Making a bootstrap see the offset charge of a Cooper-pair box with Josephson energy −cos φ + 0.25 cos 4φ

An island has H = 4(n − g)² + V in units of e²/2C, with V = −cos φ + 0.25 cos 4φ and offset charge g = 0.5. The phase has period 2π, and n = −i d/dφ counts Cooper pairs, with no cut-off. Bound the ground energy E₀.

Bounds, including those on the charging energy, ε and the shift, are rounded outwards (lower ones down, upper ones up). Gaps and percentages come from the printed numbers.

The charging energy is 4n² − 4n + 1. With u = exp(iφ), n − g has the same commutators as n, so squares alone can't prove more than the ground energy at g = 0. But charges are integers, which makes P = n(n − 1) nonnegative.

Subtracting
  3.1n(n − 1)
leaves the charging energy 0.9n² − 0.9n + 1, which is at least 0.775 for all real n. Its offset can only raise the energy, so E₀ ≥ 0.775 + min ε, where ε is the local energy of any exp F under 0.9n² + V. Take
  F = 0.55 cos φ − 0.02 cos 4φ
  ∂F = −0.55 sin φ + 0.08 sin 4φ
  ε = −0.139005 − 0.505 cos φ + 0.136125 cos 2φ + 0.0396 cos 3φ − 0.038 cos 4φ − 0.0396 cos 5φ + 0.00288 cos 8φ
A sum of squares proves ε ≥ −0.55, so E₀ ≥ 0.225. On the charge states −1, 0, 1, 2,
  H = [9, −0.5, 0, 0; −0.5, 1, −0.5, 0; 0, −0.5, 1, −0.5; 0, 0, −0.5, 9],
and the vector (0.06, 1, 1, 0.06) gives E₀ ≤ 0.47071.

Level L imposes ⟨O†O⟩ ≥ 0 on products of up to L of V's exponentials, or up to L − 1 and one charge, and ⟨O†PO⟩ ≥ 0 on products of up to L − 1. The duals are checked exactly. The gap is the distance to the best upper bound, relative to the shift E₀(g) − E₀(0) ≈ 0.592.

L | free moments | lower bound without P | with P | gap | seconds
1 | 10 | −0.24 | 0.23 | 0.41 | 0.02
2 | 32 | −0.12226 | 0.46959 | 9.5×10⁻⁴ | 0.05
3 | 56 | −0.12225135 | 0.47015308 | 6.8×10⁻⁸ | 0.3

A trial state with |n| ≤ 30 gives E₀ ≤ 0.47015312. At g = 0, the last bound without P and a similar trial state put E₀(0) in [−0.12225135, −0.12225134], so the shift lies in [0.59240442, 0.59240447]. At level 2 the heaviest term with P is about 3.2 O†PO, with O ≈ 1 − 0.1u − 0.1u⁻¹, rounded to tenths and without any smaller terms.

kept at level 2 (selected cases) | lower bound | part of the full gain
no P | −0.1223 | 0%
only ⟨P⟩ ≥ 0 | 0.3705 | 83.3%
everything | 0.4695 | 100%

The last optimum without P has ⟨n⟩ = g and ⟨n(n − 1)⟩ = −0.22, which no integer charge allows.

As the offset varies:

g | E₀, from level 2 and a trial state
0.1 | [−0.08728, −0.08692]
0.2 | [0.01628, 0.01681]
0.3 | [0.17860, 0.17926]
0.4 | [0.36641, 0.36721]